Positive operators on two qubits: is (A + B)² ≥ A²?

X, Y, Z are Pauli matrices, and a string is a product of them. Show that A and B are nonnegative, and decide whether (A + B)² ≥ A², as it would be for numbers.
  (a) A = 7 − 2Z₁ − 3X₂ − 2Y₁Y₂; B = 5 + 2X₁X₂ − 3Z₁Z₂
  (b) A = 8 + 3Z₁ + 3X₂ + Y₁Y₂; B = 4 + 3X₁X₂ + Z₁Z₂
  (c) A = 7 + Z₁ + 4X₂ + 2Y₁Y₂; B = 7 + 3X₁X₂ − 4Z₁Z₂
  (d) A = 4 + Z₁ − 2X₂ + 2Y₁Y₂; B = 6 + 3X₁X₂ − 3Z₁Z₂

Bounds are rounded outwards (lower ones down, upper ones up).

(a) A sum Σ aP of mutually anticommuting strings squares to Σ a², so it is at least −√(Σ a²). Splitting the terms into such groups,
  −3X₂ − 2Y₁Y₂ ≥ −√(9 + 4) = −√13
  −2Z₁ ≥ −2
and A ≥ 5 − √13 ≥ 1.39. Likewise
  2X₁X₂ − 3Z₁Z₂ ≥ −5 (term by term)
and B ≥ 0. If A and B commuted, that would settle it. But AB − BA = −8iY₁X₂ − 18iZ₁Y₂.

Anticommuting pairs drop out of the symmetric product: AB + BA = 70 + 12Z₂ − 20Z₁ − 12X₁ − 30X₂ − 34Z₁Z₂ + 16X₁X₂ − 20Y₁Y₂, and B² = 38 + 12Y₁Y₂ + 20X₁X₂ − 30Z₁Z₂. The question is whether M = (A + B)² − A² = AB + BA + B² = 108 + 2H is nonnegative, where H = 6Z₂ − 10Z₁ − 6X₁ − 15X₂ − 32Z₁Z₂ + 18X₁X₂ − 4Y₁Y₂.

Take the state (unnormalized, with Z = 1 on ↑):
  7|↑↑⟩ + |↑↓⟩ − |↓↑⟩ − 6|↓↓⟩ on sites 1 and 2, with ⟨X₁⟩ = −26/87, ⟨Z₁⟩ = ⟨Z₂⟩ = 13/87, ⟨X₂⟩ = 26/87, ⟨X₁X₂⟩ = −86/87, ⟨Y₁Y₂⟩ = 82/87, ⟨Z₁Z₂⟩ = 83/87
This gives ⟨H⟩ = 6·(13/87) − 10·(13/87) − 6·(−26/87) − 15·(26/87) − 32·(83/87) + 18·(−86/87) − 4·(82/87) = −1606/29 ≤ −55.3793. Then ⟨M⟩ = 108 + 2·(−1606/29) = −80/29 ≤ −2.7586, so the inequality is false. M's least eigenvalue (uncertified) is about −3.228.

(b) Grouping the terms,
  3X₂ + Y₁Y₂ ≥ −√(9 + 1) = −√10
  3Z₁ ≥ −3
and A ≥ 5 − √10 ≥ 1.83. Likewise
  3X₁X₂ + Z₁Z₂ ≥ −4 (term by term)
and B ≥ 0. But AB − BA = 18iY₁X₂ − 6iZ₁Y₂.

Now AB + BA = 64 + 6Z₂ + 24Z₁ + 18X₁ + 24X₂ + 10Z₁Z₂ + 46X₁X₂ + 8Y₁Y₂, and B² = 26 − 6Y₁Y₂ + 24X₁X₂ + 8Z₁Z₂. The question is whether M = AB + BA + B² = 90 + 2H is nonnegative, where H = 3Z₂ + 12Z₁ + 9X₁ + 12X₂ + 9Z₁Z₂ + 35X₁X₂ + Y₁Y₂.

Take the state:
  |↑↑⟩ − 5|↑↓⟩ + 6|↓↑⟩ − |↓↓⟩ on sites 1 and 2, with ⟨X₁⟩ = 22/63, ⟨Z₁⟩ = −11/63, ⟨X₂⟩ = −22/63, ⟨Z₂⟩ = 11/63, ⟨X₁X₂⟩ = −62/63, ⟨Y₁Y₂⟩ = −58/63, ⟨Z₁Z₂⟩ = −59/63
This gives ⟨H⟩ = 3·(11/63) + 12·(−11/63) + 9·(22/63) + 12·(−22/63) + 9·(−59/63) + 35·(−62/63) − 58/63 = −2924/63 ≤ −46.4126. Then ⟨M⟩ = 90 + 2·(−2924/63) = −178/63 ≤ −2.8253, so the inequality is false. M's least eigenvalue is about −3.603.

(c) Grouping the terms,
  4X₂ + 2Y₁Y₂ ≥ −√(16 + 4) = −2√5
  Z₁ ≥ −1
and A ≥ 6 − 2√5 ≥ 1.52. Likewise
  3X₁X₂ − 4Z₁Z₂ ≥ −7 (term by term)
and B ≥ 0. But AB − BA = 6iY₁X₂ + 32iZ₁Y₂.

Now AB + BA = 98 − 8Z₂ + 14Z₁ + 24X₁ + 56X₂ − 68Z₁Z₂ + 58X₁X₂ + 28Y₁Y₂, and B² = 74 + 24Y₁Y₂ + 42X₁X₂ − 56Z₁Z₂. The question is whether M = AB + BA + B² = 172 + 2H is nonnegative, where H = −4Z₂ + 7Z₁ + 12X₁ + 28X₂ − 62Z₁Z₂ + 50X₁X₂ + 26Y₁Y₂.

Take the state:
  4|↑↑⟩ − |↑↓⟩ + |↓↑⟩ − 5|↓↓⟩ on sites 1 and 2, with ⟨X₁⟩ = 18/43, ⟨Z₁⟩ = ⟨Z₂⟩ = −9/43, ⟨X₂⟩ = −18/43, ⟨X₁X₂⟩ = −42/43, ⟨Y₁Y₂⟩ = 38/43, ⟨Z₁Z₂⟩ = 39/43
This gives ⟨H⟩ = −4·(−9/43) + 7·(−9/43) + 12·(18/43) + 28·(−18/43) − 62·(39/43) + 50·(−42/43) + 26·(38/43) = −3845/43 ≤ −89.4186. Then ⟨M⟩ = 172 + 2·(−3845/43) = −294/43 ≤ −6.8372, so the inequality is false. M's least eigenvalue is about −7.336.

(d) Grouping the terms,
  −2X₂ + 2Y₁Y₂ ≥ −√(4 + 4) = −2√2
  Z₁ ≥ −1
and A ≥ 3 − 2√2 ≥ 0.17. Likewise
  3X₁X₂ − 3Z₁Z₂ ≥ −6 (term by term)
and B ≥ 0. But AB − BA = 6iY₁X₂ − 12iZ₁Y₂.

Now AB + BA = 48 − 6Z₂ + 12Z₁ − 12X₁ − 24X₂ − 36Z₁Z₂ + 36X₁X₂ + 24Y₁Y₂, and B² = 54 + 18Y₁Y₂ + 36X₁X₂ − 36Z₁Z₂. The question is whether M = AB + BA + B² = 102 + 6H is nonnegative, where H = −Z₂ + 2Z₁ − 2X₁ − 4X₂ − 12Z₁Z₂ + 12X₁X₂ + 7Y₁Y₂.

Take the state:
  4|↑↑⟩ + |↑↓⟩ − |↓↑⟩ − 5|↓↓⟩ on sites 1 and 2, with ⟨X₁⟩ = −18/43, ⟨Z₁⟩ = ⟨Z₂⟩ = −9/43, ⟨X₂⟩ = 18/43, ⟨X₁X₂⟩ = −42/43, ⟨Y₁Y₂⟩ = 38/43, ⟨Z₁Z₂⟩ = 39/43
This gives ⟨H⟩ = 9/43 + 2·(−9/43) − 2·(−18/43) − 4·(18/43) − 12·(39/43) + 12·(−42/43) + 7·(38/43) = −751/43 ≤ −17.4651. Then ⟨M⟩ = 102 + 6·(−751/43) = −120/43 ≤ −2.7906, so the inequality is false. M's least eigenvalue is about −3.033.